Stretching zero-point energy of ethyl isothiocyanate

Consider the 9 bonds of ethyl isothiocyanate (SMILES CCN=C=S), with the dihedral C–C–N–C near 175°, leaving out all other motion: 1 is C–C (1.530 Å, a = 1.76 Å⁻¹); 2 is C–N (1.419 Å, a = 1.93 Å⁻¹); 3 is C–N (1.186 Å, a = 2.07 Å⁻¹); 4 is C–S (1.593 Å, a = 1.95 Å⁻¹); 5 and 6 are C–H (1.105 Å, a = 1.98 Å⁻¹); 7 is C–H (1.101 Å, a = 1.93 Å⁻¹); 8 and 9 are C–H (1.101 Å, a = 1.93 Å⁻¹). With Δrᵢ a bond's extension and aᵢ its Morse parameter, let xᵢ = aᵢΔrᵢ ∈ ℝ, pᵢ = −i∂/∂xᵢ and yᵢ = 1 − exp(−xᵢ). Wilson's kinetic matrix and B3LYP/def2-SVP force constants, rounded and without couplings under 0.4%, give symmetric matrices g and f. In cm⁻¹, H = p·gp + y·fy, with

p·gp = 8.703p₁² + 9.717p₂² + 11.18p₃² + 7.347p₄² + 71.08(p₅² + p₆²) + 67.54(p₇² + p₈² + p₉²) − 3.668p₁p₂ − 3.355(p₁p₅ + p₁p₆) − 3.23p₁p₇ − 3.405(p₁p₈ + p₁p₉) − 9.45p₂p₃ − 3.44(p₂p₅ + p₂p₆) − 11.34p₃p₄ − 3.145p₅p₆ − 3.312(p₇p₈ + p₇p₉) − 3.283p₈p₉,
y·fy = 36160y₁² + 38970y₂² + 102400y₃² + 46100y₄² + 32710(y₅² + y₆²) + 35960y₇² + 36020(y₈² + y₉²) + 5512y₁y₂ + 1250(y₁y₅ + y₁y₆) + 588.9y₁y₇ + 871.9(y₁y₈ + y₁y₉) − 739.7y₂y₄ + 2948(y₂y₅ + y₂y₆) + 11410y₃y₄ − 590.4(y₃y₅ + y₃y₆) + 325.6(y₄y₅ + y₄y₆) + 643.4y₅y₆ + 295.3y₈y₉.

Bound its lowest eigenvalue E. All claims are about this model, not about experiment.

Bounds, including any figure marked "at least", are rounded outwards (lower ones down, upper ones up); within lower bounds, ε and d·η/2 are rounded up. The percentages below come from the printed numbers.

Uncoupled, each bond would be a Morse oscillator with energy √(gᵢᵢfᵢᵢ) − gᵢᵢ/4, in all 558.806 + 612.934 + 1067.173 + 580.140 + 2·1507.034 + 1541.556 + 2·1542.856 = 10460.389. Since |2gᵢⱼpᵢpⱼ| ≤ ε(gᵢᵢpᵢ² + gⱼⱼpⱼ²) for ε = |gᵢⱼ|/√(gᵢᵢgⱼⱼ), and likewise for f, paying for the cross terms leaves the shares (0.455, 0.214, −0.08, 0.374, 0.843, 0.843, 0.883, 0.879, 0.879) of the gᵢᵢ and (0.853, 0.833, 0.904, 0.897, 0.918, 0.918, 0.991, 0.982, 0.982) of the fᵢᵢ. With a share that is negative, this way of separating the bonds gives no useful bound.

Completing a square with any vector field F(x) gives p·gp ≥ div F − F·g⁻¹F. Take F = N(y − η) for a matrix N with diagonal d, so that div F = Σdᵢ(1 − yᵢ), and put η = f⁻¹d/2. What remains is a quadratic form, and

E ≥ tr N − d·η/2 whenever f − Nᵀg⁻¹N ⪰ 0.

For N = diag(351.6, 275.7, 442.1, 251.6, 1434.2, 1434.2, 1478.4, 1482, 1482) that matrix has the pivots 20500, 26100, 48900, 20300, 2730, 2080, 2920, 2060, 2.92, and E ≥ 8631.8 − 78.02. The choice N = √(gf) makes the matrix vanish. Its trace is half the sum of the harmonic frequencies 680.4, 1071.2, 1232.1, 2287.0, 3025.9, 3046.1, 3068.0, 3150.7, 3158.2, which before their rounding is at least 10359.75. It has d = (549.09, 570.99, 1012.47, 504.33, 1523.43, 1523.43, 1557.87, 1559.07, 1559.07) and η = (0.00571, 0.00525, 0.00481, 0.00476, 0.0227, 0.0227, 0.0216, 0.0215, 0.0215), whose unrounded values give d·η/2 ≤ 91.68.

From above, take the product of exp(−bᵢ(1 − mᵢ)xᵢ + bᵢyᵢ), with b = (64.46, 63.33, 95.7, 79.21, 21.45, 21.45, 23.07, 23.09, 23.09) and means ⟨y⟩ = m = (0.00583, 0.00582, 0.00504, 0.00557, 0.0227, 0.0227, 0.0216, 0.0215, 0.0215). Its energy is 5184.66 (kinetic) + 5185.72 (variances) + 92.67 (m·fm). Ritz's method multiplies it by polynomials in y. Each distance below is to the best opposite bound, 10268.07 or 10269.6, relative to the anharmonic correction 91.68.

method | bound | distance | time
N diagonal | ≥ 8553.78 | 1870% | 30 ms
N on bonds that meet (37 entries) | ≥ 10171.3 | 107% | 90 ms
N full (81 entries) | ≥ 10268.07 | 1.7% | 60 ms
degree 0 (1 function) | ≤ 10463.1 | 213% | 60 ms
degree 2 (55 functions) | ≤ 10296.6 | 31% | 80 ms
degree 4 (715 functions) | ≤ 10273.5 | 5.9% | 200 ms
degree 6 (5005 functions) | ≤ 10269.6 | 1.7% | 600 ms

So 10268.07 ≤ E ≤ 10269.6 for ethyl isothiocyanate, and the uncoupled value is too high by at least 190.

Forcing some entries of N to zero, and maximizing its trace again, shows what the 5 kinds of pair with the largest |NᵢⱼNⱼᵢ| are worth; the loss is the fall in the lower bound. Couplings are relative to the geometric mean of the diagonal, and the correlation of the y's is the Ritz state's.

pairs | bonds | in g | in f | correlation | loss
(3,4) | C–N, C–S | −0.626 | 0.083 | −0.383 | 480
(2,3) | C–N, C–N | −0.453 | 0 | −0.247 | 370
(2,4) | C–N, C–S | 0 | −0.009 | −0.071 | 71
(1,2) | C–C, C–N | −0.199 | 0.073 | −0.146 | 67
(1,7) | C–C, C–H | −0.067 | 0.008 | −0.034 | 45

For other masses, recalculate the full N, and the Ritz value at degree 6 with b and m adapted to the new g. A deuteron on bond 5 makes g₅₅ = 38.32 and 9868.3 ≤ E ≤ 9869.9. A deuteron on bond 7 makes g₇₇ = 36.41 and 9860.5 ≤ E ≤ 9862.1. A deuteron on bond 8 makes g₈₈ = 36.41 and 9860.0 ≤ E ≤ 9861.6. These brackets do not decide which site is lowest.

Gaps and ratios use the printed bounds unless stated. Intermediate decimals and uncertified values are each rounded from full precision. The final lower bound is that of the full N, kept to eight decimals.